Lowest level of a polyomino of 18 squares with free and repulsive walls

· · · · A B · ·
· · C D E F G H
· · I J K L · ·
M N O P Q · · ·
R · · · · · · ·

In the union of these 18 unit squares, a particle has the energy ∫|∇ψ|² + ∮αψ², so that ∂ψ/∂n + αψ = 0 on the boundary. Here α = 3 along the left of MR, the right of L and the top of GH; and α = 0 (free, or Neumann) on every other wall. Bound the lowest eigenvalue λ, in the continuum. Also bound s = ∫ψ² over the walls with α = 3, for the normalized ground state.

Bounds are rounded outwards (lower ones down, upper ones up). Gaps and the bounds on s come from the printed numbers.

A constant ψ gives λ ≤ (3×5)/18 = 5/6. Along a straight run of squares, the energy per unit probability is at least the lowest level of an interval with the same length and end coefficients.

direction | runs | length | α at the ends | level ≥
along x | AB | 2 | 0, 0 | 0
along x | CDEFGH | 6 | 0, 0 | 0
along x | IJKL | 4 | 0, 3 | 0.131
along x | MNOPQ | 5 | 0, 3 | 0.086
along x | R | 1 | 0, 3 | 1.421
along y | AEKQ | 4 | 0, 0 | 0
along y | BFL, CIO, DJP | 3 | 0, 0 | 0
along y | G, H | 1 | 0, 3 | 1.421
along y | MR | 2 | 0, 0 | 0
along y | N | 1 | 0, 0 | 0

No square's two runs are cheaper than A's, so slicing gives only λ ≥ 0.

From above, try a piecewise bilinear ψ with these corner values:

 ·  ·  ·  · 11 10  9  ·  ·
 ·  · 17 16 13 10  5  0  0
 ·  · 17 16 14 10  4  2  1
 2  7 13 15 15 12  2  ·  ·
 1  6 12 15 15 15  ·  ·  ·
 1  2  ·  ·  ·  ·  ·  ·  ·

Summed over A to R, ∫|∇ψ|² = (34 + 94 + 6 + 40 + 76 + 184 + 84 + 16 + 48 + 10 + 88 + 400 + 156 + 222 + 40 + 0 + 36 + 94)/6 = 814/3 and ∫ψ² = (4372 + 2644 + 9804 + 7852 + 5008 + 1984 + 312 + 28 + 8394 + 8104 + 5896 + 1960 + 654 + 3360 + 6826 + 8100 + 7326 + 268)/36 = 20723/9. The integral of ψ² is 21 where α = 3. So λ ≤ 177/1219 ≤ 0.1453.

Hersch's method gives each shared edge its own number p, and adds p∫ψ² over that edge to the energy on one side and −p∫ψ² on the other, which changes nothing in total. Each square then separates into intervals with these Robin coefficients at their ends (α at walls), and λ is at least the lowest square's level. The table gives each interval's two coefficients and its ground state, with rounded constants and coordinates measured within the square, and adds up the exact levels, each rounded down.

square | x ends: ground state | y ends: ground state | level ≥
A | (0, 0.166): cos(0.396x) | (−0.039, 0): cosh(0.199(1−y)) | 0.157 − 0.040 = 0.117
B | (−0.166, 0): cosh(0.419(1−x)) | (0.326, 0): cos(0.542(1−y)) | −0.176 + 0.293 = 0.117
C | (0, 0.072): cos(0.265x) | (0.048, 0): cos(0.217(1−y)) | 0.070 + 0.047 = 0.117
D | (−0.072, 0.204): cos(0.335x + 0.21) | (0.005, 0): cos(0.0707(1−y)) | 0.112 + 0.004 = 0.116
E | (−0.204, 0.333): cos(0.242x + 0.70) | (0.021, 0.039): cos(0.244y − 0.086) | 0.058 + 0.059 = 0.117
F | (−0.333, 1.118): sin(0.571(1−x) + 0.47) | (0.19, −0.326): cosh(0.455y + 0.44) | 0.325 − 0.208 = 0.117
G | (−1.118, 0.931): cosh(1.14(1−x) + 1.1) | (0, 3): cos(1.19y) | −1.303 + 1.421 = 0.118
H | (−0.931, 0): cosh(1.14(1−x)) | (0, 3): cos(1.19y) | −1.305 + 1.421 = 0.116
I | (0, 0.007): cos(0.0836x) | (0.171, −0.048): cos(0.332y − 0.48) | 0.006 + 0.110 = 0.116
J | (−0.007, 0.127): cos(0.338x + 0.021) | (0.008, −0.005): cos(0.0544y − 0.15) | 0.114 + 0.002 = 0.116
K | (−0.127, 0.604): cos(0.587x + 0.21) | (−0.194, −0.021): cosh(0.476(1−y) − 0.044) | 0.344 − 0.227 = 0.117
L | (−0.604, 3): sin(0.567(1−x) + 0.19) | (0, −0.19): cosh(0.450y) | 0.321 − 0.203 = 0.118
M | (3, −0.99): sinh(0.764x + 0.26) | (0.931, 0): cos(0.838(1−y)) | −0.584 + 0.702 = 0.118
N | (0.99, −0.427): sin(0.343x + 0.33) | (0, 0): 1 | 0.117
O | (0.427, −0.064): cos(0.547x − 0.66) | (0, −0.171): cosh(0.426y) | 0.298 − 0.182 = 0.116
P | (0.064, 0.063): cos(0.354x − 0.18) | (0, −0.008): cosh(0.0896y) | 0.125 − 0.009 = 0.116
Q | (−0.063, 0): cosh(0.254(1−x)) | (0, 0.194): cos(0.427y) | −0.065 + 0.182 = 0.117
R | (3, 0): cos(1.19(1−x)) | (0, −0.931): cosh(1.14y) | 1.421 − 1.305 = 0.116

Hence λ ≥ 0.116, set by D, H, I, J, O, P and R. Subdividing tightens this. Each row below uses the optimal p on its grid for the lower bound, and Rayleigh–Ritz with piecewise biquadratic functions for the upper one. Graded parts grow as 1:3:5:… from both ends.

parts per side | numbers p | functions | lower | upper | gap/upper | time
1 | 23 | 99 | 0.117 | 0.132 | 11% | 10 ms
2 equal | 118 | 341 | 0.1235 | 0.1296 | 4.7% | 20 ms
4 graded | 524 | 1257 | 0.1268 | 0.1286 | 1.4% | 50 ms
8 graded | 2200 | 4817 | 0.12792 | 0.12839 | 0.37% | 0.2 s
16 graded | 9008 | 18849 | 0.12823 | 0.12836 | 0.10% | 1.0 s

If α = 3 is changed to β, the old ground state shows that the new level is at most 0.12836 + (β − 3)s.

β | lower | upper | hence
1.5 | 0.10993 | 0.11007 | s ≤ 0.0123
2.7 | 0.12576 | 0.12596 | s ≤ 0.00867
3.3 | 0.13020 | 0.13042 | s ≥ 0.00613
4.5 | 0.13613 | 0.13639 | s ≥ 0.00518

The best biquadratic trial state has s = 0.00739, with 54.8% along the right of L, 27.9% along the top of GH and 17.3% along the left of MR.